A ladder of bounds on the lowest ¹Σg⁺, ³Σu⁺, ¹Σu⁺ and ³Σg⁺ levels of Li₂⁴⁺ at R = 3 bohr

Two electrons move in the continuum around fixed nuclei: Li(1) and Li(2) are a distance R apart, where R = 3. In atomic units Ĥ = h₁ + h₂ + 1/r₁₂, with h = −∇²/2 − 3/r_Li(1) − 3/r_Li(2). Energies omit the nuclear repulsion, 9/3 = 3. The point group is D∞h, of whose rotations about the z axis only multiples of 45° are used to sort the states. In each of the sectors ¹Σg⁺ (totally symmetric), ³Σu⁺ (transforming like z), ¹Σu⁺ and ³Σg⁺, the levels are E₀ ≤ E₁ ≤ …, with each multiplet counted once. Enclose E₀.

Bounds are rounded outwards (lower ones and ρ down, upper ones up). Percentage gaps come from the printed numbers.

The simplest bound unites the centres. With the hydrogen-like g_A = −∇²/2 − 6/r_A, h = (1/2)g_Li(1) + (1/2)g_Li(2), so dropping the repulsion and filling each g's shells gives at least −36 for singlets (1s²) and −22.5 for triplets (1s 2s). The states of h below −1.17 are counted by the eigenvalues above 1 of its Birman–Schwinger kernel. Expanding that in 1300 Sturmians, with a bound on the rest, shows that eigenvalue number 18 is at most 0.956, so there are only 17: 4×σg + 3×σu + 3×πu + πg + δg. Gaussian orbitals |i⟩ approximate those, and 3×σg + πg + 2×σu + 2×πu more allow for correlation. Bounds on their residuals prove h ≥ Σ eᵢ|i⟩⟨i| − 1.17(1 − P), where P projects on all 28. These are the main ones used below, with their radius about the centre of charge and their e:

orbital | √⟨r²⟩ | e
1σg | 1.59 | −5.512
1σu | 1.59 | −5.497
2σg | 1.39 | −2.576
3σg | 2.7 | −1.912
2σu | 2.9 | −1.856
3σu | 2.1 | −1.599

¹Σg⁺ has 7·8/2 (σg⊗σg) + 5·6/2 (σu⊗σu) + 5·6/2 (πu⊗πu) + 2·3/2 (πg⊗πg) + 1·2/2 (δg⊗δg) = 62 configurations. ³Σu⁺ has 7·5 (σg⊗σu) + 5·2 (πu⊗πg) = 45 configurations. ¹Σu⁺ has 7·5 (σg⊗σu) + 5·2 (πu⊗πg) = 45 configurations. ³Σg⁺ has 7·6/2 (σg⊗σg) + 5·4/2 (σu⊗σu) + 5·4/2 (πu⊗πu) + 2·1/2 (πg⊗πg) = 42 configurations. Without repulsion a configuration has its bare energy, the sum of its e. A state with an electron outside P is only known to lie above −5.512 − 1.17 = −6.682, a ceiling on every bound from these orbitals. Bazley's projection restores part of the repulsion: by Cauchy–Schwarz, 1/r₁₂ is at least the operator that is (Q r₁₂ Q)⁻¹ on a set Q of configurations and 0 elsewhere, so that replacement lowers every level.

Alone in Q, a configuration is lifted by 1/⟨r₁₂⟩, which is less than its true ⟨1/r₁₂⟩, while the others stay at their bare energies. The lowest few are:

sector | configuration | bare | ⟨r₁₂⟩ | bare + 1/⟨r₁₂⟩ | ⟨1/r₁₂⟩
¹Σg⁺ | (1σg)² | −5.512 − 5.512 = −11.024 | 1.881 | −10.49 | 1.10
¹Σg⁺ | (1σu)² | −5.497 − 5.497 = −10.994 | 1.886 | −10.46 | 1.11
¹Σg⁺ | 1σg 2σg | −5.512 − 2.576 = −8.088 | 1.939 | −7.57 | 0.687
¹Σg⁺ | 1σg 3σg | −5.512 − 1.912 = −7.424 | 2.869 | −7.08 | 0.515
³Σu⁺ | 1σg 1σu | −5.512 − 5.497 = −11.009 | 3.037 | −10.68 | 0.338
³Σu⁺ | 1σu 2σg | −5.497 − 2.576 = −8.073 | 2.004 | −7.57 | 0.590
³Σu⁺ | 1σu 3σg | −5.497 − 1.912 = −7.409 | 2.900 | −7.06 | 0.454
³Σu⁺ | 1σg 2σu | −5.512 − 1.856 = −7.368 | 2.960 | −7.03 | 0.455
¹Σu⁺ | 1σg 1σu | −5.512 − 5.497 = −11.009 | 0.7309 | −9.64 | 1.87
¹Σu⁺ | 1σu 2σg | −5.497 − 2.576 = −8.073 | 1.935 | −7.56 | 0.678
¹Σu⁺ | 1σu 3σg | −5.497 − 1.912 = −7.409 | 2.874 | −7.06 | 0.513
¹Σu⁺ | 1σg 2σu | −5.512 − 1.856 = −7.368 | 2.933 | −7.03 | 0.523
³Σg⁺ | 1σg 2σg | −5.512 − 2.576 = −8.088 | 1.987 | −7.58 | 0.588
³Σg⁺ | 1σg 3σg | −5.512 − 1.912 = −7.424 | 2.900 | −7.08 | 0.451
³Σg⁺ | 1σu 2σu | −5.497 − 1.856 = −7.353 | 2.964 | −7.02 | 0.454
³Σg⁺ | 1σu 3σu | −5.497 − 1.599 = −7.096 | 2.369 | −6.67 | 0.551

With Q made of all configurations of the lowest orbitals (22 s in all), each sector's first two levels are bounded as follows:

orbitals | size of Q in ¹Σg⁺ | E₀ ≥ | E₁ ≥ | size of Q in ³Σu⁺ | E₀ ≥ | E₁ ≥ | size of Q in ¹Σu⁺ | E₀ ≥ | E₁ ≥ | size of Q in ³Σg⁺ | E₀ ≥ | E₁ ≥
1 | 1 | −10.994 | −10.493 | 0 | −11.009 | −8.073 | 0 | −11.009 | −8.073 | 0 | −8.088 | −7.424
2 | 2 | −10.680 | −9.641 | 1 | −10.680 | −8.073 | 1 | −9.641 | −8.073 | 0 | −8.088 | −7.424
3 | 4 | −10.678 | −9.626 | 2 | −10.678 | −7.570 | 2 | −9.627 | −7.545 | 1 | −7.585 | −7.424
5 | 5 | −10.678 | −9.625 | 2 | −10.678 | −7.570 | 2 | −9.627 | −7.545 | 1 | −7.585 | −7.424
8 | 9 | −10.677 | −9.615 | 4 | −10.677 | −7.569 | 4 | −9.617 | −7.544 | 3 | −7.583 | −7.353
12 | 15 | −10.676 | −9.591 | 10 | −10.676 | −7.549 | 10 | −9.592 | −7.521 | 6 | −7.567 | −7.142
17 | 24 | −10.676 | −9.585 | 15 | −10.675 | −7.544 | 15 | −9.586 | −7.515 | 12 | −7.562 | −7.141
22 | 40 | −10.673 | −9.532 | 31 | −10.673 | −7.533 | 31 | −9.538 | −7.500 | 24 | −7.554 | −7.135
28 | 62 | −10.673 | −9.445 | 45 | −10.673 | −7.527 | 45 | −9.445 | −7.486 | 42 | −7.545 | −7.135

For a normalized ψ of K symmetrized correlated Gaussians, λ = ⟨Ĥ⟩ is an upper bound and r = (Ĥ − λ)ψ is the residual. If λ < ρ ≤ E₁, then (Ĥ − E₀)(Ĥ − ρ) ≥ 0, which gives Temple's E₀ ≥ λ − ‖r‖²/(ρ − λ). Even with half its kinetic energy, h is certified to stay above −11.8. So with T the electrons' kinetic energy and any s > 0, Ĥ + c ≥ (T + s)/2 for c = 23.6 + s/2. Dividing the product by Ĥ + c discounts the residual's short wavelengths, and gives the weighted bound E₀ ≥ λ − μ(ρ + c)/(ρ − λ) for a certified μ ≥ 2⟨r|(T + s)⁻¹|r⟩. Both norms are rounded up far enough to cover the rounding of λ.

¹Σg⁺ has ρ = −9.445, s = 5 and c = 26.1:

K | λ | ‖r‖² | μ | Temple's bound | weighted bound | seconds
1 | −9.814 | 50.2 | 1.52 | −145.9 | −78.420 | 0.03
2 | −10.475 | 43.7 | 0.424 | −53.0 | −17.332 | 0.06
4 | −10.626 | 29.2 | 0.105 | −35.4 | −12.107 | 0.1
8 | −10.6670 | 9.32 | 0.00678 | −18.30 | −10.7595 | 0.2
16 | −10.66953 | 3.95 | 0.000562 | −13.90 | −10.67718 | 0.6
32 | −10.669743 | 1.45 | 5.09×10⁻⁵ | −11.86 | −10.670436 | 1.9
64 | −10.6697614 | 0.556 | 2.34×10⁻⁶ | −11.124 | −10.6697933 | 5.8

In the last row ρ − λ = 1.2247614, so the weighted bound subtracts 2.34×10⁻⁶·16.655/1.2247614 ≤ 0.0000319.

³Σu⁺ has ρ = −7.527, s = 5 and c = 26.1:

K | λ | ‖r‖² | μ | Temple's bound | weighted bound | seconds
1 | −9.814 | 50.2 | 1.52 | −31.8 | −22.159 | 0.06
2 | −10.475 | 43.7 | 0.423 | −25.3 | −13.140 | 0.1
4 | −10.625 | 29.2 | 0.104 | −20.06 | −11.249 | 0.2
8 | −10.6669 | 9.30 | 0.00670 | −13.63 | −10.7066 | 0.6
16 | −10.66940 | 3.95 | 0.000387 | −11.93 | −10.67169 | 1.2
32 | −10.669550 | 1.18 | 2.25×10⁻⁵ | −11.046 | −10.669683 | 3.0
64 | −10.66955886 | 0.537 | 1.14×10⁻⁶ | −10.841 | −10.66956560 | 7.0

In the last row ρ − λ = 3.14255886, so the weighted bound subtracts 1.14×10⁻⁶·18.573/3.14255886 ≤ 0.00000674.

¹Σu⁺ has ρ = −7.486, s = 5 and c = 26.1:

K | λ | ‖r‖² | μ | Temple's bound | weighted bound | seconds
2 | −9.097 | 35.8 | 0.396 | −31.4 | −13.673 | 0.1
4 | −9.244 | 23.0 | 0.108 | −22.4 | −10.388 | 0.2
8 | −9.284 | 12.3 | 0.0161 | −16.13 | −9.451 | 0.5
16 | −9.2910 | 5.73 | 0.00229 | −12.47 | −9.3147 | 1
32 | −9.29193 | 2.09 | 0.000212 | −10.45 | −9.29412 | 2.1
64 | −9.292014 | 0.812 | 1.44×10⁻⁵ | −9.742 | −9.292163 | 5.7
128 | −9.2920192 | 0.366 | 1.31×10⁻⁶ | −9.495 | −9.2920328 | 13

In the last row ρ − λ = 1.8060192, so the weighted bound subtracts 1.31×10⁻⁶·18.614/1.8060192 ≤ 0.0000136.

³Σg⁺ has ρ = −7.135, s = 5 and c = 26.1:

K | λ | ‖r‖² | μ | Temple's bound | weighted bound | seconds
4 | −7.448 | 18.6 | 0.112 | −66.9 | −14.235 | 0.2
8 | −7.500 | 8.54 | 0.0391 | −30.9 | −9.532 | 0.4
16 | −7.530 | 6.54 | 0.0124 | −24.1 | −8.126 | 0.6
32 | −7.5365 | 3.71 | 0.00181 | −16.78 | −7.6220 | 1.4
64 | −7.53728 | 1.51 | 0.000154 | −11.30 | −7.54455 | 3.6
128 | −7.53734 | 0.674 | 2.31×10⁻⁵ | −9.22 | −7.53843 | 13
256 | −7.537351 | 0.314 | 3.60×10⁻⁶ | −8.318 | −7.537521 | 45

In the last row ρ − λ = 0.402351, so the weighted bound subtracts 3.60×10⁻⁶·18.965/0.402351 ≤ 0.000170.

Here are the lower bounds together. In brackets is each one's gap to the best upper bound, relative to the ionization energy (the ion's ground energy, from a separate trial function, less this level's upper bound: −5.511 + 10.669 = 5.158 for ¹Σg⁺, −5.511 + 10.669 = 5.158 for ³Σu⁺, −5.511 + 9.292 = 3.781 for ¹Σu⁺, −5.511 + 7.537 = 2.026 for ³Σg⁺).

method | ¹Σg⁺ | ³Σu⁺ | ¹Σu⁺ | ³Σg⁺
united centres | −36 (491%) | −22.5 (229%) | −36 (706%) | −22.5 (739%)
bare | −11.024 (6.9%) | −11.009 (6.6%) | −11.009 (45%) | −8.088 (27%)
Bazley, one configuration | −10.994 (6.3%) | −10.680 (0.20%) | −9.641 (9.2%) | −7.585 (2.4%)
Bazley, 28 orbitals | −10.673 (0.063%) | −10.673 (0.067%) | −9.445 (4.0%) | −7.545 (0.38%)
Temple | −11.124 (8.8%) | −10.841 (3.3%) | −9.495 (5.4%) | −8.318 (39%)
weighted | −10.6697933 (0.00062%) | −10.66956560 (0.00013%) | −9.2920328 (0.00036%) | −7.537521 (0.0084%)
E₀ ∈ | [−10.6697933, −10.6697614] | [−10.66956560, −10.66955886] | [−9.2920328, −9.2920192] | [−7.537521, −7.537351]

³Σu⁺ − ¹Σg⁺ is in [0.00019580, 0.00023444], and the first row whose bound on ³Σu⁺ proves that order is "weighted". ¹Σu⁺ − ¹Σg⁺ is in [1.3777286, 1.3777741], and the first row whose bound on ¹Σu⁺ proves that order is "Bazley, one configuration". ³Σg⁺ − ¹Σg⁺ is in [3.1322404, 3.1324423], and the first row whose bound on ³Σg⁺ proves that order is "bare". Adding 3 for the centres puts ¹Σg⁺ above −7.670, at least 1.330 above separated ground-state Li²⁺ + Li²⁺ (−9/2 − 9/2 = −9). Adding 3 for the centres puts ³Σu⁺ above −7.670, at least 1.330 above separated ground-state Li²⁺ + Li²⁺. The lowest triplet is ³Σu⁺, as the same methods give ³Σg⁺ ≥ −7.537521, ³Πu ≥ −7.298, ³Πg ≥ −7.284 and at least −6.682 in every other sector. The last trial functions have these means, which are not bounds (Σ runs over the electrons, and equivalent centres are averaged):

state | kinetic energy | r₁₂ | 1/r₁₂ | Σ1/r_Li(1)
¹Σg⁺ | 8.989 | 3.05 | 0.336 | 3.332
³Σu⁺ | 8.992 | 3.05 | 0.336 | 3.333
¹Σu⁺ | 7.245 | 0.869 | 1.559 | 3.016
³Σg⁺ | 5.839 | 2.22 | 0.514 | 2.315